The best shape of cluster for the Hubbard model on the NbO net at n = 1/3

Spin-½ electrons move on an infinite three-dimensional lattice with sites A, B and C in each cell. Each cell's bonds, with the far end's cell offset in brackets, are B–A(1,0,0), C–A(1,0,0), A–B(0,1,0), C–B(0,1,0), A–C(0,0,1), B–C(0,0,1). Each site has four bonds.

  H = −Σ_bonds t T_ij + Σ_sites U d_i,

with T_ij = Σ_σ (c†_iσ c_jσ + h.c.), n_i = n_i↑ + n_i↓ and d_i = n_i↑ n_i↓. Here t = 1 and U = 10. There are n = 1/3 electrons per site, or 1 per cell, and e is the ground-state energy per site.

Which of these clusters of five sites gives the highest lower bound on e? Sites are named by position, so B100 is site B of cell (1,0,0).
  (a) A000 B000 C001 B010 B011
  (b) A000 B000 C000 C001 B010
  (c) A000 B000 C001 B011 A101

Bounds are rounded outwards (lower ones down, upper ones up). Gaps come from the printed numbers.

Averaging a ground state over the lattice's symmetries keeps its energy and gives equivalent terms equal means. All sites are equivalent. So if a cluster operator h has the same total coefficient, for each type of term, as one cell of H − μ Σ n_i, then 3e − μ = ⟨h⟩, which is at least the lowest level λ of h over all sectors of particle number and Sᶻ. Each bound has its own best μ, and a cluster's means refer to a mixture of the lowest states of h with the right density. A cell has six bonds, so with the sites numbered as listed, equal weights are:
cluster | bonds | shape | weight of a bond | of a site
(a) | 13 14 23 35 | tree | 3/2 | 3/5
(b) | 14 15 24 35 | path | 3/2 | 3/5
(c) | 13 23 34 35 | star | 3/2 | 3/5

Upper bounds come from trial states. Uncorrelated sites, filled at random so as to minimize just the on-site terms, have energy 0. A Hartree–Fock state (local spins up to 0.17, a net spin of 0.17 per site) gives e ≤ −0.7705. Separate rods holding 13/18 of the bonds, in matrix-product states of bond dimension 50, give e ≤ −0.6748. A gap is the distance from a lower bound to −0.7705, relative to the energy 0.7705 gained over the uncorrelated sites.

Each bound is at its best μ. N lists the particle numbers in one optimal mixture, with uncertified probabilities.
cluster | equal weights | optimized weights | gap | N | seconds
(a) | −1.3384 | −1.2075 | 57% | 1 (0.33), 2 (0.67) | 0.1
(b) | −1.2871 | −1.2192 | 58% | 1 (0.33), 2 (0.67) | 0.1
(c) | −1.4121 | −1.1973 | 55% | 1 (0.33), 2 (0.67) | 0.1

Cluster (c) is best after optimization, while with equal weights (b) is best. Reweighting helps (c) most, by 0.2148.

The weights of (b), at μ = −3.02, round to
  h = −3.99(T_14 + T_15)/2 − 2.01(T_24 + T_35)/2 + 10.44 d_1 + 4.24(d_2 + d_3)/2 + 15.32(d_4 + d_5)/2 + 3.01 n_1 + 1.52(n_2 + n_3)/2 + 4.53(n_4 + n_5)/2.
With 0, 1, 2, … electrons the lowest levels are about 0.00, −0.639, −0.637, 0.05, 1.41, 4.15, 7.43, 12.21, 21.35, 33.09, 48.12. The proved minimum gives e ≥ [−0.6388 − 3.02]/3 = −1.2196. A separate certificate, not shown, has less rounded coefficients, and its own minimum over all particle numbers gives −1.2192.

The weights of (a), at μ = −2.95, round to
  h = −2.22 T_13 − 1.07 T_14 − 2.71(T_23 + T_35)/2 + 8.19 d_1 + 6.64(d_2 + d_5)/2 + 13.05 d_3 + 2.12 d_4 + 2.44 n_1 + 1.9(n_2 + n_5)/2 + 3.69 n_3 + 0.82 n_4.
The levels are about 0.00, −0.673, −0.672, 0.14, 1.60, 4.07, 7.95, 12.29, 18.07, 29.98, 47.70. The proved minimum gives e ≥ [−0.6731 − 2.95]/3 = −1.2077. A separate certificate with less rounded coefficients gives −1.2075.

For (c), at μ = −2.91, h is the sum over rows of the coefficient times the average of the operators.
operators | equal share | mean at equal shares (uncertified) | optimized coefficient, rounded
d_i, total 30:
  d_1, d_2, d_4, d_5 | 4/5 | 0.004 | 14.14
  d_3 | 1/5 | 0.06 | 15.86
n_i, total 8.73:
  n_1, n_2, n_4, n_5 | 4/5 | 0.25 | 4.28
  n_3 | 1/5 | 0.66 | 4.45
The terms that leave no choice add −6(T_13 + T_23 + T_34 + T_35)/4.
The levels are about 0.00, −0.683, −0.681, 0.66, 1.96, 4.61, 9.02, 13.47, 17.92, 26.60, 47.46. The proved minimum gives e ≥ [−0.6833 − 2.91]/3 ≥ −1.1978. A separate certificate with less rounded coefficients gives −1.1973. Equal weights let ⟨n_3⟩ exceed ⟨n_1⟩ by 0.41, and the optimum brings both to about 0.33.

The gap 0.4268 of (c) splits among the terms of H by the difference of their uncertified means:
term | coefficient per site | mean in the bound | in the best trial state | part of the gap
T_ij | −2 | 0.63137 | 0.38529 | 0.4922
d_i | 10 | 0.00655 | 0.00000 | −0.0655
These approximate parts add up to 0.4267.

Two shapes can share H, each adding its own λ. Pairing (c) with (a) or (b) gains nothing at this precision.

Result: −1.1973 ≤ e ≤ −0.7705, a gap of 55%. The lower bound comes from the separate certificate for cluster (c).

With U set to zero, the optimized bounds become (a) −1.3334, (b) −1.3334 and (c) −1.3334, so now (a), (b) and (c) tie for best.